Choosing N-representability conditions beyond P, Q and G: one C=N bond and one N–H σ bond of the cation C=[NH+]CCC

The cation C₄H₁₀N⁺ (SMILES C=[NH+]CCC, with its heavy atoms numbered from the left). Bond lengths in Å: C1–N 1.26; N–H8 1.03. We keep 6 electrons in 6 localized RHF/6-31G* orbitals, and freeze the other 34. Filled in the mean field: 1 = σ(C1–N), 2 = σ(N–H8), 3 = π(C1–N). Empty: 4 = π*(C1–N), 5 = σ*(N–H8), 6 = σ*(C1–N).

H = Σ h_pq E_pq + ½ Σ (pq|rs)(E_pq E_rs − δ_qr E_ps), where E_pq = a_p†a_q + b_p†b_q, and a and b annihilate up and down electrons. Our bounds are for this finite model, defined by these rounded integrals, with h_pq = h_qp, (pq|rs) = (qp|rs) = (rs|pq) and all others zero. Repulsion integrals under 10 were replaced by their mean field. All energies are in millihartree.
h11 = −4275, h22 = −3794, h33 = −3368, h44 = −2750, h55 = −2616, h66 = −2720, h12 = −172, h15 = −49, h16 = 396, h25 = −510, h26 = 42, h34 = 425, h46 = −1, h56 = 45
(11|11) = 850, (11|22) = 499, (11|33) = 594, (11|44) = 546, (11|55) = 456, (11|66) = 738, (22|22) = 781, (22|33) = 491, (22|44) = 407, (22|55) = 685, (22|66) = 479, (33|33) = 546, (33|44) = 491, (33|55) = 440, (33|66) = 554, (44|44) = 534, (44|55) = 368, (44|66) = 552, (55|55) = 676, (55|66) = 438, (66|66) = 707
(12|12) = 23, (13|13) = 75, (14|14) = 24, (15|15) = 21, (16|16) = 160, (23|23) = 31, (24|24) = 20, (25|25) = 170, (26|26) = 22, (34|34) = 138, (35|35) = 15, (36|36) = 31, (45|45) = 11, (46|46) = 42, (56|56) = 20
(11|16) = −61, (11|25) = 132, (11|26) = −28, (11|34) = −44, (22|12) = 36, (22|15) = 30, (22|16) = −114, (22|25) = 61, (22|34) = −141, (33|16) = −66, (33|25) = 112, (33|34) = −79, (33|56) = 10, (44|16) = 12, (44|25) = 88, (44|26) = −16, (44|34) = 18, (55|12) = 22, (55|15) = 22, (55|16) = −105, (55|34) = −120, (66|16) = −33, (66|25) = 127, (66|26) = −21, (66|34) = −22, (66|56) = 13
(12|15) = 20, (12|16) = −14, (12|26) = −14, (12|34) = −13, (12|56) = −16, (13|23) = 19, (13|24) = −19, (13|35) = 11, (13|36) = −11, (13|45) = −11, (13|46) = 49, (14|23) = −10, (14|36) = 26, (15|26) = −13, (15|56) = −17, (16|25) = −55, (16|26) = −12, (16|34) = 114, (23|24) = −24, (23|35) = 18, (23|45) = −16, (24|35) = −15, (24|45) = 13, (24|46) = −11, (25|34) = −53, (25|56) = 11, (26|34) = −13, (26|56) = 17, (35|45) = −13

How cheaply can we bound the energy E of the lowest singlet to within 1? The variational 2-RDM (two-electron reduced density matrix) lower bound, or bootstrap, is a semidefinite program. Its unknowns are the one- and two-body moments (expectation values), and it minimizes ⟨H⟩ under conditions that the true state meets. The moments that it finds, the minimizer, need not be those of any state. They can be taken real, and averaged over spin rotations. We start with the sum rules ⟨N⟩ = 6, ⟨E_pq N⟩ = 6⟨E_pq⟩ and ⟨S²⟩ = 0, and with ⟨O†O⟩ ≥ 0 for every O that removes two electrons (the P condition), adds two (Q) or moves one (G). At each step we try further conditions, going on to larger ones, up to a limit, if none gains much. We shortlist them by their results, and from that list keep the cheapest that meets the target, or else the cheapest that gains at least two thirds as much as the best.

For orbital 1, say, α1 = a1†a1, β1 = b1†b1, α1′ = 1 − α1, n1 = E11, m1 = 2 − n1, S1 is its spin, and z1, s1 and d1 project on zero, single and double occupation. A configuration lists the number of electrons in each orbital. The upper bound comes from a truncated configuration-interaction (CI) trial state, here multireference CISD (up to two electrons moved from 222000 or 220200), at −14689.91. Its main configurations, with their weights rounded down, are 222000 95.3%, 220200 2.2%, 121101 0.75%, 202020 0.69%, 022002 0.25%, 221100 0.24%. We build several such states with the help of full CI, which is affordable here, and pick one with a small error. Full CI also guides the search, by showing how much is left to gain. Numbers are computed in floating point unless they are called proved. Proved bounds are rounded outwards. Unproved energies and gains can be off by 1 in their last digit, as we round them so that they add up. Working uses the printed numbers, an expectation value given without working uses the unrounded moments, and a 0 may be a small number rounded.

Step 1. P, Q and G give −14694.48, which leaves a gap of 4.57. We show a few of the moments, rounded, in units of 10⁻⁵. We mostly pick ones that differ a lot from the trial state's, or that a test below depends on.
moment | meaning | trial state | minimizer
d6 | σ*(C1–N) doubly occupied | 299 | 382
m2n5 | holes in σ(N–H8) times electrons in σ*(N–H8) | 3171 | 3876
m3n5 | holes in π(C1–N) times electrons in σ*(N–H8) | 330 | 1079
n4n5 | electrons in π*(C1–N) times electrons in σ*(N–H8) | 316 | 885
n5n6 | electrons in σ*(N–H8) times electrons in σ*(C1–N) | 89 | 809
S4·S6 | spin correlation of π*(C1–N) and σ*(C1–N) | −318 | −447
E52² | a pair from σ(N–H8) to σ*(N–H8) | −16682 | −18470
Against the trial state, the minimizer changes the terms of H that move no electrons by +7.4. Among the others, it saves most on moving a pair from σ(N–H8) to σ*(N–H8) (−3.0), then two electrons from σ(C1–N) and π(C1–N) to π*(C1–N) and σ*(C1–N) (−2.9), then a pair from σ(C1–N) to σ*(C1–N) (−1.7).
With K = n4 + n5 + n6 electrons excited, ⟨K(K − 1)⟩/⟨K⟩ would be 1 for double excitations alone. It is 1.02 in the trial state and 1.32 in the minimizer, whose excitations come in larger bunches.

To find the numbered tests, we scan thousands of simple inequalities at the minimizer, and pick a few that it breaks, favouring short ones with a large estimated gain. For contrast, we sometimes add one that it meets.

(1) The spin of σ*(C1–N) can't pair fully with σ(C1–N) and π*(C1–N) at once. They have spin j ≤ 1, and its product with a spin ½ is at least −(j + 1)/2. So S6·(S1 + S4) ≥ −s6.
⟨s6 + S1·S6 + S4·S6⟩ = 871 + (−541) + (−447) = −117, which is impossible. The trial state gives 74.

(2) An odd number of electrons in σ(N–H8), π*(C1–N) and σ*(N–H8) leaves a net spin. With Y = m2 + n4 − n5 − 1 and T = S2 + S4 + S5, Y + 2Tz is odd, so its square is at least 1, and averaging over rotations gives 3Y² + 4T² ≥ 3.
⟨Y²⟩ = ⟨1 − m2 − n4 + 3 n5 + 2 z2 + 2 d4 + 2 d5 + 2 m2n4 − 2 m2n5 − 2 n4n5⟩ = 100000 − 2082 − 6546 + 3(2035) + 2(937) + 2(2614) + 2(913) + 2(879) − 2(3876) − 2(885) = 98641
⟨T²⟩ = ⟨¾ s2 + ¾ s4 + ¾ s5 + 2 S2·S4 + 2 S2·S5 + 2 S4·S5⟩ = ¾(208) + ¾(1318) + ¾(209) + 2(32) + 2(−107) + 2(−162) ≈ 827
⟨3Y² + 4T² − 3⟩ = 3(98641) + 4(827) − 300000 = −769, which is impossible. The trial state gives 826.

Erdahl's T1 condition is ⟨O†O + OO†⟩ ≥ 0 for any sum O of products of three annihilators. The three-body terms cancel. T2 is like T1, but for products of a creator followed by two annihilators. Braces limit O to some orbitals. Three sets in braces give the orbitals for each of O's three factors. Doublet or quartet limits O to that spin. We can ask that a few orbitals have a positive reduced density matrix, with only the electron numbers and spins that the other orbitals can complete. Its higher moments are new unknowns, shared with any other condition on those orbitals.
A condition's cost is its number of Lagrange multipliers: one for an equation or inequality, and r(r + 1)/2 for each spin block with r rows, which makes 2034 for P, Q and G. Its least eigenvalue is that of its matrix at the current minimizer, in the moments' units, with a row for each distinct product of operators. Its gain is the rise in the bound when we add it and solve again. A density matrix has a row for each allowed state. Higher moments are chosen to make the least eigenvalue as large as possible, even where kept conditions share them.
To search for good orbitals for a type of condition, we estimate the gains of many choices, solve with up to three of the most promising, and list the best. Other candidates may just take the orbitals of a numbered test. In all we solve with 15 conditions, and list 9.
condition | cost | least eigenvalue | gain
T1 on {1,2,6} | 37 | −88 | 0.11
(2) for every choice of orbitals | 60 | – | 0.03
density matrix of {1,4,6} | 105 | −6.5 | 0.27
density matrix of {2,4,5} | 105 | −6.9 | 0.20
density matrix of {2,5,6} | 105 | −12 | 0.37
quartet T1 | 210 | −63 | 0.33
density matrices of all pairs | 225 | −17 | 0.05
doublet T1 on {2,3}{1,2,3}{4,5,6} | 300 | −182 | 1.20
quartet T2 on {1,2,3,5}†{2,4,5}{3,4,5} | 300 | −165 | 1.12
We keep doublet T1 on {2,3}{1,2,3}{4,5,6}, and the gap falls to 3.37.

Step 2. The unit is now 10⁻⁴.
moment | meaning | trial state | minimizer
d6 | σ*(C1–N) doubly occupied | 30 | 40
m3 | holes in π(C1–N) | 596 | 652
n4 | electrons in π*(C1–N) | 595 | 653
m2n5 | holes in σ(N–H8) times electrons in σ*(N–H8) | 317 | 356
E61E43 | electrons from σ(C1–N) to σ*(C1–N) and from π(C1–N) to π*(C1–N) | −1564 | −1655

(3) W = 8 S1·S6 + 5 S4·S6 vanishes unless σ*(C1–N) has an unpaired electron. If only orbital 1 has one too, W ≥ −6, and if only 4 has, W ≥ −15/4. If both have, W is 13/4 in the quartet and −27/4 or ¼ in the doublets. So W ≥ −(27/4) s6.
⟨(27/4) s6 + 8 S1·S6 + 5 S4·S6⟩ = (27/4)(83) + 8(−55) + 5(−36) ≈ −60, which is impossible. The trial state gives 42.

(4) This tests the amplitude for moving two electrons from σ(C1–N) and σ*(N–H8) to σ(N–H8) and σ*(C1–N) with the T1 operators u = a2a5b6, v = a2b5a6 and w = a1a5b5, writing (u,v) for ⟨u†v + vu†⟩.
(u,u) = ⟨α2α5β6 + α2′α5′β6′⟩ = ⟨½ m2 − ¼ m2n5 − ¼ m2n6 + ¼ n5n6 + ⅓ S2·S5 − ⅓ S2·S6 − ⅓ S5·S6⟩ = ½(199) − ¼(356) − ¼(46) + ¼(42) + ⅓(−13) − ⅓(5) − ⅓(5) ≈ 1.8
(v,v) = ⟨α2β5α6 + α2′β5′α6′⟩ = ⟨½ m2 − ¼ m2n5 − ¼ m2n6 + ¼ n5n6 − ⅓ S2·S5 + ⅓ S2·S6 − ⅓ S5·S6⟩ = ½(199) − ¼(356) − ¼(46) + ¼(42) − ⅓(−13) + ⅓(5) − ⅓(5) ≈ 13.8
(w,w) = ⟨α1α5β5 + α1′α5′β5′⟩ = ⟨½ m1 + d5 − ½ m1n5⟩ = ½(161) + 84 − ½(47) = 141
(u,v) = ⟨−a5†b6†b5a6⟩ = ⟨⅔ S5·S6⟩ = ⅔(5) ≈ 3.3
(u,w) = ⟨a2†b6†b5a1⟩ = ⟨⅓ E21E65 + ⅙ E61E25⟩ = ⅓(112) + ⅙(−144) ≈ 13.3
(v,w) = ⟨−a2†a6†a5a1⟩ = ⟨−⅙ E21E65 + ⅙ E61E25⟩ = −⅙(112) + ⅙(−144) ≈ −43
For O = 3u − 3v − w, (O,O) = 9(1.8) + 9(13.8) + 141 − 18(3.3) − 6(13.3) + 6(−43) ≈ −116, which is impossible. The trial state gives 62.

T2′ extends T2 by letting each of its two squares add its own single annihilators, on any of the same orbitals, to O.
We solve with 26 conditions, and list 12.
condition | cost | least eigenvalue | gain
density matrix of {4,5} | 15 | −0.20 | 0.00
T1 on {5}{1,2}{5,6} | 24 | −8.8 | 0.15
T1 on {1,2,6} | 37 | −3.2 | 0.03
quartet T1 on {1,2,3,4,6} | 55 | −2.9 | 0.19
density matrix of {1,4,6} | 105 | −0.51 | 0.22
(3) for every choice of orbitals | 120 | – | 0.17
T1 on {1,2,5,6} | 220 | −11 | 0.43
doublet T1 on {1,6}{1,2,4}{1,3,4} | 300 | −15 | 0.28
quartet T2 on {1,2,3,5}†{2,4,5}{3,4,5} | 300 | −8.1 | 0.20
quartet T2 on {1,2,4,6}†{1,4,6}{3,4,6} | 300 | −8.5 | 0.41
T1 on {1,2,4}{1,3,6}{1,2,3,4} | 616 | −18 | 0.61
T2′ on {1,2,5,6}†{5}{1,2,5,6} | 744 | −14 | 0.31
We keep T1 on {1,2,5,6}, and the gap falls to 2.94.

Step 3.
moment | meaning | trial state | minimizer
m3 | holes in π(C1–N) | 596 | 649
n4 | electrons in π*(C1–N) | 595 | 648
m1n6 | holes in σ(C1–N) times electrons in σ*(C1–N) | 194 | 223
m3n5 | holes in π(C1–N) times electrons in σ*(N–H8) | 33 | 60
E61E43 | electrons from σ(C1–N) to σ*(C1–N) and from π(C1–N) to π*(C1–N) | −1564 | −1645

(5) This tests the amplitude for moving two electrons from σ(N–H8) and σ*(N–H8) to σ(C1–N) and σ*(C1–N) with the T1 operators u = a1a3a6, v = a2a3a5 and w = a1a2a4.
(u,u) = ⟨α1α3α6 + α1′α3′α6′⟩ = ⟨½ n6 + ¼ m1m3 − ¼ m1n6 − ¼ m3n6 + ⅓ S1·S3 + ⅓ S1·S6 + ⅓ S3·S6⟩ = 0
(v,v) = ⟨α2α3α5 + α2′α3′α5′⟩ = ⟨½ n5 + ¼ m2m3 − ¼ m2n5 − ¼ m3n5 + ⅓ S2·S3 + ⅓ S2·S5 + ⅓ S3·S5⟩ = −1, which is already impossible
(w,w) = ⟨α1α2α4 + α1′α2′α4′⟩ = ⟨½ n4 + ¼ m1m2 − ¼ m1n4 − ¼ m2n4 + ⅓ S1·S2 + ⅓ S1·S4 + ⅓ S2·S4⟩ = 297
(u,v) = ⟨a1†a6†a5a2⟩ = ⟨⅙ E12E65 − ⅙ E62E15⟩ = 2
(u,w) = ⟨a3†a6†a4a2⟩ = ⟨⅙ E32E64 − ⅙ E62E34⟩ = 19
(v,w) = ⟨−a3†a5†a4a1⟩ = ⟨−⅙ E31E54 + ⅙ E51E34⟩ = −2
For O = 11u − 11v − w, (O,O) = 121(0) + 121(−1) + 297 − 242(2) − 22(19) + 22(−2) = −770, which is impossible. The trial state gives 201. Mixing in 770/971 ≈ 79% of the trial state would repair it, so alone it can close at most that much of the gap.

A triangle inequality says that the probabilities of an occupation pattern on three spin orbitals and of its opposite have a nonnegative sum.
We solve with 15 conditions, and list 9.
condition | cost | least eigenvalue | gain
(5) alone | 1 | – | 0.15
(5) with any coefficients | 6 | −2.9 | 0.16
density matrix of {1,4,5} | 105 | −0.85 | 0.12
quartet T1 | 210 | −4.3 | 0.27
T1 on {1,3,4,6} | 220 | −9.4 | 0.16
density matrices of all pairs | 225 | −0.74 | 0.01
all triangle inequalities | 440 | −1.2 | 0.01
quartet T2 on {1,2,3,4,5,6}†{1,4,6}{3,4,6} | 666 | −11 | 0.25
doublet T1 on {1,4,6}{1,2,3,4}{2,3,4,6} | 741 | −15 | 0.51
We keep doublet T1 on {1,4,6}{1,2,3,4}{2,3,4,6}, and the gap falls to 2.43.

Step 4.
moment | meaning | trial state | minimizer
m3 | holes in π(C1–N) | 596 | 633
n4 | electrons in π*(C1–N) | 595 | 630
m2n4 | holes in σ(N–H8) times electrons in π*(C1–N) | 39 | 71
E32E54 | electrons from σ(N–H8) to π(C1–N) and from π*(C1–N) to σ*(N–H8) | 231 | 280
E61E43 | electrons from σ(C1–N) to σ*(C1–N) and from π(C1–N) to π*(C1–N) | −1564 | −1630
Against the trial state, the minimizer changes the terms of H that move no electrons by +5.07. Among the others, it saves most on moving two electrons from σ(C1–N) and π(C1–N) to π*(C1–N) and σ*(C1–N) (−1.67), then two electrons from σ(N–H8) and π(C1–N) to π*(C1–N) and σ*(N–H8) (−1.40), then a pair from σ(N–H8) to σ*(N–H8) (−1.00).

(6) This tests the amplitude for moving two electrons from σ(N–H8) and π*(C1–N) to π(C1–N) and σ*(N–H8) with the T1 operators u = a2b4a5, v = a2a4b5 and w = a3a5b5.
(u,u) = ⟨α2β4α5 + α2′β4′α5′⟩ = ⟨½ m2 − ¼ m2n4 − ¼ m2n5 + ¼ n4n5 − ⅓ S2·S4 + ⅓ S2·S5 − ⅓ S4·S5⟩ = ½(195) − ¼(71) − ¼(343) + ¼(57) − ⅓(9) + ⅓(−15) − ⅓(−15) = 5.25
(v,v) = ⟨α2α4β5 + α2′α4′β5′⟩ = ⟨½ m2 − ¼ m2n4 − ¼ m2n5 + ¼ n4n5 + ⅓ S2·S4 − ⅓ S2·S5 − ⅓ S4·S5⟩ = ½(195) − ¼(71) − ¼(343) + ¼(57) + ⅓(9) − ⅓(−15) − ⅓(−15) = 21.25
(w,w) = ⟨α3α5β5 + α3′α5′β5′⟩ = ⟨½ m3 + d5 − ½ m3n5⟩ = ½(633) + 80 − ½(67) = 363
(u,v) = ⟨−a4†b5†b4a5⟩ = ⟨⅔ S4·S5⟩ = ⅔(−15) = −10
(u,w) = ⟨−a3†b5†b4a2⟩ = ⟨−⅓ E32E54 − ⅙ E52E34⟩ = −⅓(280) − ⅙(−247) ≈ −52
(v,w) = ⟨a3†a5†a4a2⟩ = ⟨⅙ E32E54 − ⅙ E52E34⟩ = ⅙(280) − ⅙(−247) ≈ 88
For O = 4u − 2v + w, (O,O) = 16(5.25) + 4(21.25) + 363 − 16(−10) + 8(−52) − 4(88) = −76, which is impossible. The trial state gives 76.

(7) This tests the amplitude for moving two electrons from σ(N–H8) and π*(C1–N) to π(C1–N) and σ*(N–H8) with the T2 operators u = E54a5, v = E42a5, w = n5a4 and x = E23a5.
(u,u) = ⟨n5 − d5 − 2 S4·S5⟩ = 140
(v,v) = ⟨n5 + ½ m2n4 − ½ m2n5 − ½ n4n5 − 2 S2·S4⟩ = 9
(w,w) = ⟨n5 + 2 d5⟩ = 352
(x,x) = ⟨m3 − ½ m2m3 + ½ m2n5 − ½ m3n5 − 2 S2·S3⟩ = 776
(u,v) = ⟨E42E45⟩ = −13
(u,w) = ⟨−½ n5 − d5⟩ = −176
(u,x) = ⟨E32E54⟩ = 280
(v,w) = ⟨−½ E42E45⟩ = 6
(v,x) = ⟨E32E42⟩ = 7
(w,x) = ⟨−½ E32E54⟩ = −140
For O = 10u + 5v + 4w − 3x, (O,O) = 100(140) + 25(9) + 16(352) + 9(776) + 100(−13) + 80(−176) − 60(280) + 40(6) − 30(7) − 24(−140) = −1949, which is impossible. The trial state gives 1126. So alone it can close at most 1949/3075 ≈ 63% of the gap.

(8) The spin of σ(C1–N) can couple to σ*(N–H8) only while that holds one electron, and S1·S5 is −¾ in a singlet and ¼ in a triplet. So S1·S5 ≤ ¼ s5.
⟨¼ s5 − S1·S5⟩ = ¼(30.7) − 6.3 = 1.375, so it holds. The trial state gives 5.6.

We solve with 25 conditions, and list 12.
condition | cost | least eigenvalue | gain
(7) alone | 1 | – | 0.04
(6) with any coefficients | 6 | −4.1 | 0.04
T1 on {5}{2,3}{4,5} | 24 | −4.4 | 0.04
density matrix of {1,4,5} | 105 | −0.43 | 0.08
quartet T1 | 210 | −3.1 | 0.19
T1 on {2,3,4,5} | 220 | −7.8 | 0.16
quartet T2 on {2,3,5}†{2,5,6}{1,2,3,4,5} | 666 | −5.2 | 0.27
doublet T1 on {1,2,5}{1,3,4,5}{2,3,4,5} | 741 | −8.9 | 0.27
density matrix of {1,2,5,6} | 860 | −0.24 | 0.58
T1 on {1,2,3,4,5} | 875 | −9.3 | 0.27
doublet T1 on {2,5,6}{1,3,4,5}{2,3,5,6} | 1176 | −9.1 | 0.36
quartet T2 on {1,2,3,4,5,6}†{1,3,4,5}{2,3,4,5} | 1830 | −8.7 | 0.56
We keep the density matrix of {1,2,5,6}, and the gap falls to 1.85.

Step 5. The unit is now 10⁻⁵.
moment | meaning | trial state | minimizer
m3 | holes in π(C1–N) | 5965 | 6183
n4 | electrons in π*(C1–N) | 5954 | 6197
m2n5 | holes in σ(N–H8) times electrons in σ*(N–H8) | 3171 | 3396
E32² | a pair from σ(N–H8) to π(C1–N) | 402 | 503
E61E43 | electrons from σ(C1–N) to σ*(C1–N) and from π(C1–N) to π*(C1–N) | −15635 | −16310

(9) This tests the amplitude for moving a pair from σ(N–H8) to π(C1–N) with the T1 operators u = a2b2a5, v = a1b1a5 and w = a3b3a5.
(u,u) = ⟨α2β2α5 + α2′β2′α5′⟩ = ⟨½ n5 + z2 − ½ m2n5⟩ = ½(1891) + 776 − ½(3396) = 23.5
(v,v) = ⟨α1β1α5 + α1′β1′α5′⟩ = ⟨½ n5 + z1 − ½ m1n5⟩ = ½(1891) + 310 − ½(159) = 1176
(w,w) = ⟨α3β3α5 + α3′β3′α5′⟩ = ⟨½ n5 + z3 − ½ m3n5⟩ = ½(1891) + 2455 − ½(486) = 3157.5
(u,v) = ⟨a2†b2†b1a1⟩ = ⟨½ E21²⟩ = ½(240) = 120
(u,w) = ⟨a3†b3†b2a2⟩ = ⟨½ E32²⟩ = ½(503) = 251.5
(v,w) = ⟨a3†b3†b1a1⟩ = ⟨½ E31²⟩ = ½(468) = 234
For O = 13u − v − w, (O,O) = 169(23.5) + 1176 + 3157.5 − 26(120) − 26(251.5) + 2(234) = −886, which is impossible. The trial state gives 473.

We solve with 20 conditions, and list 12. From a long list like this one we also drop some at random, but never the best of all.
condition | cost | least eigenvalue | gain
(9) with any coefficients | 6 | −5.1 | 0.01
T1 on {5}{1,2,3}{1,2,3} | 51 | −5.2 | 0.01
quartet T1 | 210 | −8.8 | 0.02
density matrix of {2,3,4,5} | 860 | −2.4 | 0.25
T1 on {2,3,4,5,6} | 875 | −72 | 0.16
doublet T1 on {3,4}{1,2,3,5,6}{1,2,4,5,6} | 1275 | −82 | 0.30
density matrices of {1,2,3,4} and {2,3,4,5} | 1720 | −2.4 | 0.44
quartet T2 on {1,2,3,4}†{1,3,4,5,6}{2,3,4,5,6} | 1830 | −40 | 0.26
quartet T2 on {1,2,3,4,5,6}†{1,3,4,5}{2,3,4,5} | 1830 | −60 | 0.27
all of T1 | 2695 | −89 | 0.38
quartet T2 on {1,2,3,4,6}†{1,3,4,5,6}{2,3,4,5,6} | 2850 | −50 | 0.35
T2′ on {2,3,4,5} | 2928 | −96 | 0.13
The last addition has cut the gain of quartet T1 from 0.19 to 0.02. We keep doublet T1 on {3,4}{1,2,3,5,6}{1,2,4,5,6}, and the gap falls to 1.55.

Step 6. The unit is now 10⁻⁴.
moment | meaning | trial state | minimizer
m2 | holes in σ(N–H8) | 181 | 194
n5 | electrons in σ*(N–H8) | 176 | 189
n6 | electrons in σ*(C1–N) | 149 | 161
E52² | a pair from σ(N–H8) to σ*(N–H8) | −1668 | −1725
E61E43 | electrons from σ(C1–N) to σ*(C1–N) and from π(C1–N) to π*(C1–N) | −1564 | −1632

We solve with 7 conditions, and list 6.
condition | cost | least eigenvalue | gain
all triangle inequalities | 440 | 1.8 | 0.00
density matrix of {2,3,4,6} | 860 | −0.06 | 0.16
density matrices of {1,2,3,4} and {2,3,4,5} | 1720 | −0.07 | 0.19
doublet T1 | 2485 | −2.8 | 0.08
all of T1 | 2695 | −2.8 | 0.08
all of T2′ | 30201 | −16 | 0.81
We keep all of T2′, and the gap falls to 0.74.

These six additions cost 33597, and meet the target. Leaving out each addition in turn would lose 0.00, 0.00, 0.00, 0.01, 0.00 and 0.81. So doublet T1 on {3,4}{1,2,3,5,6}{1,2,4,5,6}, the costliest that the target can spare, could now be dropped, which would save 1275 and leave a gap of 0.74. For comparison, P, Q and G would leave 1.61 with all of T1 at a cost of 2695, or 0.75 with all of T2′ at a cost of 30201.

For the conditions that we kept, the Lagrange multipliers write H as a constant plus terms with nonnegative expectation values (a sum-of-squares certificate, too long to print). Rounding them and the trial state, checking in exact arithmetic and rounding the result outwards proves −14690.65 ≤ E ≤ −14689.90.
Evaluating the certificate in the trial state shows where the remaining gap is, rounded so as to add up: 0.01 in P, 0.01 in Q, 0.22 in G, 0.02 in the density matrix of {1,2,5,6} and 0.48 in all of T2′. The other conditions have under 0.01 each. Full CI gives −14690.53, so 0.62 of the gap is the trial state's own error.